The best order of 6 unequal ions in a linear harmonic trap

6 classical particles move on the x axis: 2 of kind A (charge q = 1, trap energy 0.5x² − 0.1x), 2 of kind B (charge q = 2, trap energy x² + 0.2x) and 2 of kind C (charge q = 2, trap energy x²). A pair at distance r adds qq′/r. Find the order in the ground state, and enclose its energy E₀.

Bounds, including the cost of other orders, are rounded outwards (lower ones down, upper ones up), and the closest rival's energy down and its slack up. Percentages come from the printed bounds.

In a fixed order each pair energy is convex in x′ − x, so it lies above its tangent at trial positions, a constant force qq′/r². The particles then decouple. With G the net force on one from the others and the linear term, minimizing kx²/2 − Gx, where k = q, gives E ≥ E_trial − Σ (kx − G)²/(2k) for that whole order. Take BBCCAA at −2.26, −1.09, −0.04, 0.99, 1.9, 2.72. For each later particle, a row gives the distance, the pair energy and the force on that particle.
B₁ | 1.17, 3.4188, 2.922 | 2.22, 1.8018, 0.812 | 3.25, 1.2308, 0.379 | 4.16, 0.4808, 0.116 | 4.98, 0.4016, 0.081
B₂ | 1.05, 3.8095, 3.628 | 2.08, 1.9231, 0.925 | 2.99, 0.6689, 0.224 | 3.81, 0.5249, 0.138
C₃ | 1.03, 3.8835, 3.77 | 1.94, 1.0309, 0.531 | 2.76, 0.7246, 0.263
C₄ | 0.91, 2.1978, 2.415 | 1.73, 1.1561, 0.668
A₅ | 0.82, 1.2195, 1.487
particle | G | kx | slack
B₁ | −4.51 | −4.52 | 2.5×10⁻⁵
B₂ | −2.193 | −2.18 | 4.2×10⁻⁵
C₃ | −0.124 | −0.08 | 0.00048
C₄ | 1.991 | 1.98 | 3.0×10⁻⁵
A₅ | 1.899 | 1.9 | 5.0×10⁻⁷
A₆ | 2.737 | 2.72 | 0.00014
The rows' pair energies sum to 7.3338 + 6.9264 + 5.639 + 3.3539 + 1.2195, and the trap adds 11.6496. The minimum for BBCCAA is therefore in [36.1214, 36.1223].

trial for BBCCAA | lower | upper | gap/E₀
equal spacing 1 from −2.1, matched to the equilibrium | 34.8 | 36.4 | 4.4%
equilibrium rounded to 0.1 | 35.95 | 36.15 | 0.55%
equilibrium rounded to 0.01 | 36.12149 | 36.12223 | 0.0020%
equilibrium rounded to 0.001 | 36.122067 | 36.122105 | 0.00011%

The closest rival, BCBCAA, taken at −2.26, −1.08, −0.05, 0.98, 1.9, 2.72, has the unbalanced forces 0.051, −0.044, −0.068, 0.11, −0.058, 0.008, so it can't go below its energy less its slack, 36.330 − 0.008 = 36.322. Certifying all 90 orders at their equilibria, in interval arithmetic, took 0.1 s. The table has the lowest 14 and the highest two.
rank | order | spacings | E, at least
1 | BBCCAA | 1.17, 1.05, 1.03, 0.91, 0.82 | 36.122100
2 | BCBCAA | 1.17, 1.03, 1.04, 0.91, 0.82 | 36.329
3 | BBCACA | 1.17, 1.04, 0.83, 0.85, 1.05 | 36.377
4 | BBACCA | 1.16, 0.84, 0.81, 1.06, 1.06 | 36.501
5 | BCCBAA | 1.17, 1.03, 1.02, 0.92, 0.82 | 36.535
6 | CBBCAA | 1.15, 1.03, 1.04, 0.91, 0.82 | 36.561
7 | BCBACA | 1.17, 1.02, 0.83, 0.85, 1.06 | 36.583
8 | ABBCCA | 1.02, 1.07, 1.03, 1.07, 1.07 | 36.608
9 | BABCCA | 0.94, 0.84, 1.02, 1.07, 1.07 | 36.633
10 | CBCBAA | 1.15, 1.04, 1.02, 0.92, 0.82 | 36.767
11 | ABCBCA | 1.02, 1.07, 1.01, 1.08, 1.07 | 36.812
12 | CBBACA | 1.14, 1.03, 0.83, 0.85, 1.06 | 36.814
13 | BBCAAC | 1.16, 1.04, 0.81, 0.65, 0.90 | 36.827
14 | BCABCA | 1.16, 0.82, 0.80, 1.07, 1.07 | 36.827
89 | CCAABB | 1.14, 0.80, 0.61, 0.78, 1.12 | 38.49
90 | CAACBB | 0.91, 0.64, 0.78, 1.00, 1.14 | 38.57
The first equilibrium's energy is at most 36.122101. So 36.122100 ≤ E₀ ≤ 36.122101, and the ground state is BBCCAA. Any other order costs at least 0.20 more, about 0.55% of E₀.